CN¹²⁺ at a bond length of 0.2: bounding the electron's mean position along the axis from both sides by a moment bootstrap

An electron moves around two fixed nuclei on the z axis: A, of charge 7, at z = −0.1, and B, of charge 6, at z = 0.1. Its distances are a from A and b from B. E is the ground-state energy. In atomic units, without the constant Coulomb energy between A and B,
  H = −∇²/2 + V, with V = −7/a − 6/b.
Take it as known from a trial state that E ≤ −56.0501. The trial state's other means are not bounds, however. The task is to bound the electron's mean position along the axis in the exact state, without a basis set.

The configurations are |a − b| ≤ 0.2 ≤ a + b. Let c = (a² + b² − 0.04)/(2ab), the cosine of the angle between the directions to A and B. The lowest state is unique and has no nodes, so it is a function of a and b. With Δ = ∇²,
  |∇a|² = 1, |∇b|² = 1, ∇a·∇b = c, Δa = 2/a, Δb = 2/b.
The quantity to bound is the mean of O = 5a²/2 − 5b²/2. In the trial state, which comes from a large variational calculation, this mean is about −0.0154 (computed).

Let ψ be the lowest state, ⟨X⟩ the mean of X with weight |ψ|², and g = ∇ ln ψ. For any function f, ⟨f(H − E)⟩ = 0, which after integrating by parts reads
  ⟨f|g|²/2 + f(V − E) − Δf/4⟩ = 0.
For any vector field Y, integrating by parts gives
  ⟨Y·g + div Y/2⟩ = 0,
where div(h∇v) = ∇h·∇v + hΔv. Here Y and ∇f must stay bounded near the charges, have no jumps, and grow at most like a power, so that no boundary term is left. The bootstrap keeps a few of these identities, forgets that they come from a wave function, and allows any probability distribution of the configuration and of g that satisfies them. The bound is the most extreme mean of any allowed distribution. An identity that this distribution already satisfies can't improve it alone. One that it violates may not either, if other distributions tie with it. To prove a bound, add the identities with multipliers, so that f and Y become sums. Completing the square in g gives
  ⟨f(V − E) − Δf/4 + div Y/2 − |Y|²/(2f)⟩ ≤ 0, provided that f ≥ 0.
As f ≥ 0, this stays true with E raised to −56.0501. Call the function in these brackets U. Then if O + U ≥ C everywhere, ⟨O⟩ ≥ C, and if O − U ≤ C everywhere, ⟨O⟩ ≤ C. “Proved” means that this was verified rigorously for all configurations by Bernstein subdivision. Proved bounds are rounded outwards. Limits are for ε → 0⁺, and a vanishing probability can still add to a mean that is large there. The distributions are rounded, so they meet even the kept identities only to within about 3% of their terms.

Each round scans a list of 26 simple identities (27 for the upper bound) for single additions, taking each f with its matching Y. It also looks for groups, by adding all the identities up to some degree and, if they gain, dropping the least useful in turn. It sets aside additions that gain too little, are numerically doubtful, or would bring more than 6 new identities or 14 in all. Of the rest it keeps the one with the largest estimate of ln(old gap/new gap)/(n + 1), even if another has a better bound. Here n is the number of identities added, and the gap is to the trial state's mean of O. Any other additions shown are picked afterwards, and only if their bounds are worse and don't nearly tie. The tests on the distributions also come afterwards, and play no part in the choice.

First the lower bound. Start with (1), (2) and (3):
  (1) f = 1: ⟨|g|²⟩/2 − 7⟨1/a⟩ − 6⟨1/b⟩ − E = 0.
  (2) Y = ∇a: ⟨∇a·g⟩ + ⟨1/a⟩ = 0.
  (3) Y = ∇b: ⟨∇b·g⟩ + ⟨1/b⟩ = 0.
No bound is found with these alone, so the search first adds (4) and (5):
  (4) f = b: ⟨b|g|²⟩/2 − ⟨1/b⟩/2 − 6 − 7⟨b/a⟩ − E⟨b⟩ = 0.
  (5) Y = b∇a: ⟨b∇a·g⟩ + ⟨b/a⟩ + ⟨c⟩/2 = 0.
With f = 0.0012 + 0.05b and Y = (0.001 + 0.4b)∇a + 0.044∇b, ⟨O⟩ ≥ −0.118 is proved.
The allowed distribution with the smallest ⟨O⟩ is about this one (computed), which no wave function has:
  probability 0.65 at a = 0.12, b = 0.32 (on the axis, on the side of A), with g = −7.5∇a − 2.56∇b
  probability 0.35 at a = 0.183, b = 0.044 (on the side of B), with g = −5.47∇a − 12.9∇b

Round 1. Some of the candidate identities, tested on this distribution with E = −56.0501:
  (6) Y = a∇a: ⟨a∇a·g⟩ + 3/2 = 0.
    Here the left side is −0.90 + 1.50 ≈ 0.60.
  (7) Y = b∇b: ⟨b∇b·g⟩ + 3/2 = 0.
    Here the left side is −2.27 + 1.50 ≈ −0.77.
Adding identities to those kept so far would give (computed):
  (6): ⟨O⟩ ≥ −0.107
  (7): ⟨O⟩ ≥ −0.074
Keep (7). With f = 0.0081 + 0.045b and Y = (0.02 + 0.5b)∇a + (0.086 − 0.13b)∇b, ⟨O⟩ ≥ −0.075 is proved.
The allowed distribution with the smallest ⟨O⟩ is about this one (computed), which no wave function has:
  probability 0.632 at a = 0.098, b = 0.221 (on the side of A), with g = −7.23∇a − 3.17∇b
  probability 0.33 at a = 0.205, b = 0.082 (on the side of B), with g = −5.17∇a − 6.39∇b
  probability 0.038 at a = 1, b = 1.2 (on the axis, on the side of A), with g = −9.98∇a + 1.1∇b

Round 2. Some of the candidate identities, tested on this distribution with E = −56.0501:
  (6) as above.
    Here the left side is −1.33 + 1.50 ≈ 0.17.
  (8) f = a: ⟨a|g|²⟩/2 − ⟨1/a⟩/2 − 7 − 6⟨a/b⟩ − E⟨a⟩ = 0.
    Here the left side is 6.90 − 4.05 − 7.00 − 6.82 + 9.39 ≈ −1.58.
  (9) Y = a∇b: ⟨a∇b·g⟩ + ⟨a/b⟩ + ⟨c⟩/2 = 0.
    Here the left side is −1.25 + 1.14 + 0.20 ≈ 0.09.
  (10) f = b²: ⟨b²|g|²⟩/2 − 3/2 − 7⟨b²/a⟩ − 6⟨b⟩ − E⟨b²⟩ = 0.
    Here the left side is 3.51 − 1.50 − 2.66 − 1.27 + 4.92 ≈ 3.00.
  (11) Y = b²∇a: ⟨b²∇a·g⟩ + ⟨b²/a⟩ + ⟨bc⟩ = 0.
    Here the left side is −0.766 + 0.381 + 0.112 ≈ −0.273.
Adding identities to those kept so far would give (computed):
  (6): ⟨O⟩ ≥ −0.072
  (6), (8), (9), (10) and (11): ⟨O⟩ ≥ −0.030
  (9): ⟨O⟩ ≥ −0.073
Keep (6), (8), (9), (10) and (11). Leaving one of them out would give, for example (computed):
  (6), (8), (9) and (10) alone: ⟨O⟩ ≥ −0.034
  (6), (8), (10) and (11) alone: ⟨O⟩ ≥ −0.039
With f = 0.02186 − 0.0324a + 0.0167b + 0.087b² and Y = (0.1168 − 0.26a + 0.2b + 0.7b²)∇a + (0.0756 + 0.13a − 0.03b)∇b, ⟨O⟩ ≥ −0.0304 is proved.
The allowed distribution with the smallest ⟨O⟩ is about this one (computed), which no wave function has:
  probability 0.39 at a = 0.089, b = 0.204 (on the side of A), with g = −6.29∇a − 3.12∇b
  probability 0.28 at a = 0.26, b = 0.34 (on the side of A), with g = −6.79∇a − 3.4∇b
  probability 0.26 at a = 0.192, b = 0.078 (on the side of B), with g = −4.96∇a − 5.62∇b
  probability 0.055 at a = 0.4, b = 0.2 (on the axis, on the side of B), with g = −5.14∇a − 7.74∇b
  probability 0.008 at a = 0.175, b = 0.025 (between A and B, on the side of B), with g = −4.61∇a − 5.86∇b
  probability 0.007 at a = 0.01, b = 0.21 (on the axis, on the side of A), with g = −6.48∇a − 2.44∇b

Round 3. Some of the candidate identities, tested on this distribution with E = −56.0501:
  (12) f = ab: ⟨ab|g|²⟩/2 − ⟨a/b⟩/2 − ⟨b/a⟩/2 − 6⟨a⟩ − 7⟨b⟩ − ⟨c⟩/2 − E⟨ab⟩ = 0.
    Here the left side is 1.87 − 0.60 − 0.77 − 1.09 − 1.45 − 0.20 + 2.25 ≈ 0.01.
  (13) Y = ab∇a: ⟨ab∇a·g⟩ + 3⟨b⟩/2 + ⟨ac⟩/2 = 0.
    Here the left side is −0.365 + 0.312 + 0.047 ≈ −0.006.
  (14) Y = ab∇b: ⟨ab∇b·g⟩ + 3⟨a⟩/2 + ⟨bc⟩/2 = 0.
    Here the left side is −0.335 + 0.271 + 0.056 ≈ −0.008.
  (15) Y = b²∇b: ⟨b²∇b·g⟩ + 2⟨b⟩ = 0.
    Here the left side is −0.406 + 0.415 ≈ 0.009.
  (16) Y = a²∇b: ⟨a²∇b·g⟩ + ⟨a²/b⟩ + ⟨ac⟩ = 0.
    Here the left side is −0.355 + 0.247 + 0.094 ≈ −0.014.
Adding identities to those kept so far would give (computed):
  (12), (13) and (14): ⟨O⟩ ≥ −0.0268
  (16): no gain (meaning under about 1% of what is left to gain)
  (12), (13) and (15): ⟨O⟩ ≥ −0.0246
Keep (12), (13) and (15). Leaving one of them out would give, for example (computed):
  (12) and (15) alone: ⟨O⟩ ≥ −0.0273
  (13) and (15) alone: ⟨O⟩ ≥ −0.0276
With f = 0.02626 − 0.015a + 0.0282b − 0.11ab + 0.123b² and Y = (0.1193 − 0.14a + 0.52b − 0.9ab + 0.41b²)∇a + (0.1225 + 0.11a − 0.17b + 0.36b²)∇b, ⟨O⟩ ≥ −0.0248 is proved.

Now the upper bound. Start with (1), (2) and (3).
No bound is found with these alone, so the search first adds (8) and (9).
With f = 0.0022 + 0.04a and Y = 0.044∇a + (0.004 + 0.3a)∇b, ⟨O⟩ ≤ 0.092 is proved.
The allowed distribution with the largest ⟨O⟩ is about this one (computed), which no wave function has:
  probability 0.55 at a = 0.327, b = 0.127 (on the axis, on the side of B), with g = −2.88∇a − 6.68∇b
  probability 0.45 at a = 0.056, b = 0.185 (on the side of A), with g = −9.91∇a − 4.68∇b

Round 1. Some of the candidate identities, tested on this distribution with E = −56.0501:
  (4) as above.
    Here the left side is 7.7 − 3.4 − 6.0 − 11.9 + 8.6 ≈ −5.0.
  (5) as above.
    Here the left side is −1.44 + 1.70 + 0.25 ≈ 0.51.
  (7) as above.
    Here the left side is −0.95 + 1.50 ≈ 0.55.
  (6) as above.
    Here the left side is −1.95 + 1.50 ≈ −0.45.
Adding identities to those kept so far would give (computed):
  (4), (5) and (7): ⟨O⟩ ≤ 0.066
  (6): ⟨O⟩ ≤ 0.053
  (5): ⟨O⟩ ≤ 0.071
  (7): ⟨O⟩ ≤ 0.079
Keep (6). With f = 0.0092 + 0.0325a and Y = (0.1 − 0.17a)∇a + (0.015 + 0.4a)∇b, ⟨O⟩ ≤ 0.056 is proved.
The allowed distribution with the largest ⟨O⟩ is about this one (computed), which no wave function has:
  probability 0.523 at a = 0.092, b = 0.201 (on the side of A), with g = −6.92∇a − 4.25∇b
  probability 0.46 at a = 0.241, b = 0.104 (on the side of B), with g = −3.47∇a − 6.54∇b
  probability 0.017 at a = 0.7, b = 0.5 (on the axis, on the side of B), with g = 0.59∇a − 9.23∇b
  probability 0.03ε at a = 1/ε + 0.2, b = 1/ε (far away, on the axis, on the side of B), with g = 5.23∇a − 12.3∇b
  probability 0.027ε at a = 0.2 + ε, b = ε (at B), with g = −4.2∇a − 6.05∇b

Round 2. Some of the candidate identities, tested on this distribution with E = −56.0501:
  (7) as above.
    Here the left side is −1.32 + 1.50 ≈ 0.18.
  (4) as above.
    Here the left side is 7.2 − 3.5 − 6.0 − 9.5 + 10.7 ≈ −1.1.
  (5) as above.
    Here the left side is −1.47 + 1.35 + 0.20 ≈ 0.08.
  (10) as above.
    Here the left side tends to +∞.
  (11) as above.
    Here the left side tends to −∞.
  (17) f = a²: ⟨a²|g|²⟩/2 − 3/2 − 6⟨a²/b⟩ − 7⟨a⟩ − E⟨a²⟩ = 0.
    Here the left side tends to +∞.
  (16) as above.
    Here the left side tends to −∞.
Adding identities to those kept so far would give (computed):
  (7): ⟨O⟩ ≤ 0.051
  (4), (5) and (7): ⟨O⟩ ≤ 0.051
  (5): ⟨O⟩ ≤ 0.052
  (5), (7), (10), (11), (16) and (17): ⟨O⟩ ≤ −0.003
Keep (5), (7), (10), (11), (16) and (17). Leaving one of them out would give, for example (computed):
  (5), (7), (10), (11) and (17) alone: ⟨O⟩ ≤ 0.009
  (5), (7), (10), (11) and (16) alone: ⟨O⟩ ≤ 0.017
With f = 0.01685 + 0.0133a + 0.12a² − 0.102b² and Y = (0.0744 + 0.06a + 0.31b − b²)∇a + (0.082 + 0.16a − 0.27b + a²)∇b, ⟨O⟩ ≤ −0.0027 is proved.
One more round was tried, but did not end in a better proved bound.

Together, −0.0248 ≤ ⟨O⟩ ≤ −0.0027.